Contact forces on a line: energy bounds for AAABC with masses 2 : 6 : 1

Particles on a continuous line, at zero total momentum, have H = Σpᵢ²/2mᵢ − Σgᵢⱼ δ(xᵢ − xⱼ), with ħ = 1, masses m_A = 2, m_B = 6 and m_C = 1, and couplings g_AA = 1, g_AB = 4, g_AC = 3 and g_BC = 0. Like particles are bosons. Bound the bottom E of the spectrum of AAABC, and test its stability.

Bounds given as decimals are rounded outwards (lower ones down, upper ones up), and decimal values of ε down. Percentages come from the printed numbers.

Pairs. If the kinetic energy is shared out as Σaᵢⱼpᵢⱼ², with pᵢⱼ conjugate to xᵢ − xⱼ, each attractive pair contributes at least −g²/4a. With μ the reduced mass, the naive a = 1/(8μ) drops the pairs' overall motion, and Hall and Post's a = (mᵢ + mⱼ)/(2μΣm) does not. Their optimized version also mixes spectators' momenta into each pᵢⱼ (particles are numbered alphabetically). Percentages are gaps to the best upper bound, relative to its size.
The attractive pairs AA, AB and AC get a = (1/8, 1/12, 3/16) and E ≥ 3 × (−2) + 3 × (−48) + 3 × (−12) = −186 (172%), or a = (2/13, 8/39, 9/52) and E ≥ 3 × (−13/8) + 3 × (−39/2) + 3 × (−13) = −819/8 (50%). With p₁₂ = (p₁ − p₂)/2, p₁₄ = (p₁ − p₄)/2 − (3/10)(p₂ + p₃) − (1/6)p₅ and p₁₅ = (p₁ − p₅)/2 + (5/26)(p₂ + p₃) + (19/78)p₄, the shares can be a = (0.080943, 0.25141, 0.29986), rounded down, and E ≥ −79.51 (16%).

Orderings. Cut space into the orderings of the particles, and split each contact's g into shares y and y′ for the two orderings that meet there. In one ordering, give the particles numbers u that step up by y from left to right. Completing the squares |∂ᵢΨ + 2mᵢuᵢΨ|², with Σmu shifted to 0, absorbs those shares and leaves the energy ε = −2[Σmu² − (Σmu)²/Σm], so E ≥ min ε. One choice is y = g/2. Another is Barta's, 2mᵢuᵢ = −∂ᵢ ln ψ for ψ = exp(−Σκᵢⱼ|xᵢ − xⱼ|) with κ = μg, and then ε is ψ's local energy. Mirror images are counted together.
Here κ = 1 (AA), 6 (AB), 2 (AC) and 0 (BC).
ordering | ε for y = g/2 | 2mu from ψ | its ε
AAABC | −551/13 | −10, −8, −6, 18, 6 | −95
AAACB | −362/13 | −10, −8, −6, 6, 18 | −95
AABAC | −1055/13 | −10, −8, 6, 6, 6 | −71
AABCA | −578/13 | −10, −8, 6, 2, 10 | −71
AACAB | −1775/13 | −10, −8, 2, −2, 18 | −71
AACBA | −515/13 | −10, −8, 2, 6, 10 | −71
ABAAC | −995/13 | −10, −6, 4, 6, 6 | −59
ABACA | −1670/13 | −10, −6, 4, 2, 10 | −59
ACAAB | −1370/13 | −10, −2, −4, −2, 18 | −59
BAAAC | −59 | −18, 2, 4, 6, 6 | −59
Halving is limited by AACAB, where u = (0, 1/2, 2, 7/2, 11/2) and E ≥ −2[421/2 − 43²/13] = −1775/13 (100%). Barta's choice is limited by AAABC, and gives E ≥ −95 (39%).

Best shares. Maximizing min ε, with y + y′ ≥ g at each contact, is a convex problem, whose solution is rounded here. The last column compares its multipliers with the orderings' probabilities in the best one-term trial state, each rounded so that they add up to 1.
ordering | y | ε | probability
AAABC | 0.5, 0.5, 2.49, 1.17 | −68.76 | 0.120 / 0.098
AAACB | 0.5, 0.5, 3.66, −1.17 | −68.76 | 0.038 / 0.033
AABAC | 0.5, 2.17, 1.51, 1.2 | −68.76 | 0.184 / 0.174
AABCA | 0.5, 2.36, 0.36, 1.8 | −68.82 | 0.106 / 0.106
AACAB | 0.5, 2.29, −0.66, 1.87 | −68.69 | 0.045 / 0.045
AACBA | 0.5, 2.73, −0.36, 2.13 | −68.54 | 0.081 / 0.081
ABAAC | 1.87, 1.83, 0.5, 1.6 | −68.85 | 0.173 / 0.184
ABACA | 2.02, 1.64, 0.27, 1.4 | −68.92 | 0.105 / 0.113
ACAAB | 1.12, 0.71, 0.5, 1.98 | −68.83 | 0.057 / 0.063
BAAAC | 2.13, 0.5, 0.5, 1.88 | −68.71 | 0.091 / 0.103
So E ≥ −68.92, and with six decimals in y, E ≥ −68.78 (0.54%, 0.1 s).

Upper bounds. The state exp(−Σ c × gap between neighbours) is continuous if each rate c depends only on the two groups that the gap separates, and an ordering then has weight Π1/c, as does its mirror image.
Barta's ψ has c = 10 (A|AABC), 18 (B|AAAC), 6 (C|AAAB), 18 (AA|ABC), 16 (AB|AAC), 12 (AC|AAB) and 24 (BC|AAA), and the weighted mean of its ε gives E ≤ −67.94. Rates (10, 18, 6.1, 18, 17, 13, 23) give −68.15, and a sum of six such terms gives −68.41 (4.6 s).

Result. The same method bounds the fragments, whose energies are the break-up thresholds. For the whole cluster, −68.78 ≤ E ≤ −68.41. The thresholds obey E(AAAB) ≥ −47.92, E(AABC) ≥ −38.83, E(AAB) + E(AC) ≥ −30.82 and E(AAC) + E(AB) ≥ −20.42, and the rest are no lower than the last, so AAABC is stable by at least 20.